Keeping one direction of a positive remainder for a quadratic-plus-sextic potential in three dimensions

(a) A particle in three dimensions has H = −∇² + V with V = r⁶/4 − 2r² (ħ²/2m = 1). E₀ is its lowest energy. Compare V with a solvable potential, then improve that bound by the Cauchy–Schwarz inequality.
(b) As in (a), with V = 2r⁶ − 2r².

Bounds are rounded outwards (lower ones down, upper ones up). Percentages come from the rounded numbers as printed.

(a) The ground state has no node, so work among radial states. Here ∇²ψ = ψ″ + 2ψ′/r, with weight r².

With the harmonic potential V₀ = 9r²/4, H₀ has levels eₙ = (3/2)(4n + 3). It has φ = e^(−3r²/4) at energy e₀ = 9/2 and a gap Δ = 6 above it. The remainder P = V − V₀ + 27/4 is nonnegative,
  V − V₀ + 27/4 = r⁶/4 − 17r²/4 + 27/4 = (r² − 7/3)²(r²/4 + 5/12) + (3/4)(r² − 22/9)² ≥ 0
and dropping it gives E₀ ≥ 9/2 − 27/4 = −9/4.

Keep instead P ≥ |Pφ⟩⟨Pφ|/⟨P⟩ and H₀ ≥ e₀ + Δ(1 − |φ⟩⟨φ|). Their sum exceeds e₀ by at least the lower eigenvalue δ of a 2 × 2 matrix on the span of φ and Pφ, with trace Δ + ⟨P²⟩/⟨P⟩ and determinant Δ⟨P⟩. Averaging over the normalized φ², ⟨rⁿ⁺²⟩/⟨rⁿ⟩ = (n + 3)/3, so ⟨r²⟩ = 1, ⟨r⁴⟩ = 5/3, ⟨r⁶⟩ = 35/9, ⟨r⁸⟩ = 35/3 and ⟨r¹²⟩ = 5005/27. Then
  ⟨P⟩ = ⟨r⁶/4 − 17r²/4 + 27/4⟩ = 35/36 − 17/4 + 27/4 = 125/36
  ⟨P²⟩ = ⟨r¹²/16 − 17r⁸/8 + 27r⁶/8 + 289r⁴/16 − 459r²/8 + 729/16⟩ = 5005/432 − 595/24 + 105/8 + 1445/48 − 459/8 + 729/16 = 7867/432
  trace = 6 + (7867/432)/(125/36) = 16867/1500 and determinant = 125/6
so E₀ ≥ −9/4 + δ = −9/4 + 16867/3000 − √((16867/3000)² − 125/6) > 0.08. From above, φ itself gives E₀ ≤ −9/4 + 125/36 = 11/9 < 1.23.

Take ψ = (1 + 2r²)φ with φ = e^(−r²), so that ψ′/φ = 2r − 4r³. Averaging over the normalized φ², ⟨rⁿ⁺²⟩/⟨rⁿ⟩ = (n + 3)/4, so ⟨r²⟩ = 3/4, ⟨r⁴⟩ = 15/16, ⟨r⁶⟩ = 105/64, ⟨r⁸⟩ = 945/256 and ⟨r¹⁰⟩ = 10395/1024. Then
  norm = ⟨4r⁴ + 4r² + 1⟩ = 15/4 + 3 + 1 = 31/4
  kinetic = ⟨16r⁶ − 16r⁴ + 4r²⟩ = 105/4 − 15 + 3 = 57/4
  potential = ⟨r¹⁰ + r⁸ − 31r⁶/4 − 8r⁴ − 2r²⟩ = 10395/1024 + 945/256 − 3255/256 − 15/2 − 3/2 = −8061/1024
and E₀ ≤ (57/4 − 8061/1024)/(31/4) = 6531/7936 < 0.83.

So 0.08 ≤ E₀ ≤ 0.83, a gap of 26% of the zero-point energy (2.89). Numerically (uncertified) E₀ ≈ 0.711. On the same scale the lower bounds −2.25 and 0.08 miss it by 102% and 22%, and the upper bounds 1.23 and 0.83 by 18% and 4.1%. The projection recovers 79% of what dropping P lost.

(b) With the harmonic potential V₀ = 9r², H₀ has levels eₙ = 3(4n + 3). It has φ = e^(−3r²/2) at energy e₀ = 9 and a gap Δ = 12 above it. The remainder P = V − V₀ + 10 is nonnegative,
  V − V₀ + 10 = 2r⁶ − 11r² + 10 = (r² − 4/3)²(2r² + 119/24) + (3/8)(r² − 16/9)² ≥ 0
and dropping it gives E₀ ≥ 9 − 10 = −1.

Averaging over the normalized φ², ⟨rⁿ⁺²⟩/⟨rⁿ⟩ = (n + 3)/6, so ⟨r²⟩ = 1/2, ⟨r⁴⟩ = 5/12, ⟨r⁶⟩ = 35/72, ⟨r⁸⟩ = 35/48 and ⟨r¹²⟩ = 5005/1728. Then
  ⟨P⟩ = ⟨2r⁶ − 11r² + 10⟩ = 35/36 − 11/2 + 10 = 197/36
  ⟨P²⟩ = ⟨4r¹² − 44r⁸ + 40r⁶ + 121r⁴ − 220r² + 100⟩ = 5005/432 − 385/12 + 175/9 + 605/12 − 110 + 100 = 17005/432
  trace = 12 + (17005/432)/(197/36) = 45373/2364 and determinant = 197/3
so E₀ ≥ −1 + δ = −1 + 45373/4728 − √((45373/4728)² − 197/3) > 3.45. From above, φ itself gives E₀ ≤ −1 + 197/36 = 161/36 < 4.48.

Take ψ = (1 + r²)φ with φ = e^(−7r²/4), so that ψ′/φ = −7r³/2 − 3r/2. Averaging over the normalized φ², ⟨rⁿ⁺²⟩/⟨rⁿ⟩ = (n + 3)/7, so ⟨r²⟩ = 3/7, ⟨r⁴⟩ = 15/49, ⟨r⁶⟩ = 15/49, ⟨r⁸⟩ = 135/343 and ⟨r¹⁰⟩ = 1485/2401. Then
  norm = ⟨r⁴ + 2r² + 1⟩ = 15/49 + 6/7 + 1 = 106/49
  kinetic = ⟨49r⁶/4 + 21r⁴/2 + 9r²/4⟩ = 15/4 + 45/14 + 27/28 = 111/14
  potential = ⟨2r¹⁰ + 4r⁸ − 4r⁴ − 2r²⟩ = 2970/2401 + 540/343 − 60/49 − 6/7 = 1752/2401
and E₀ ≤ (111/14 + 1752/2401)/(106/49) = 41577/10388 < 4.01.

So 3.45 ≤ E₀ ≤ 4.01, a gap of 12% of the zero-point energy (4.66). Numerically (uncertified) E₀ ≈ 3.890. On the same scale the lower bounds −1.00 and 3.45 miss it by 105% and 9.4%, and the upper bounds 4.48 and 4.01 by 13% and 2.6%. The projection recovers 91% of what dropping P lost.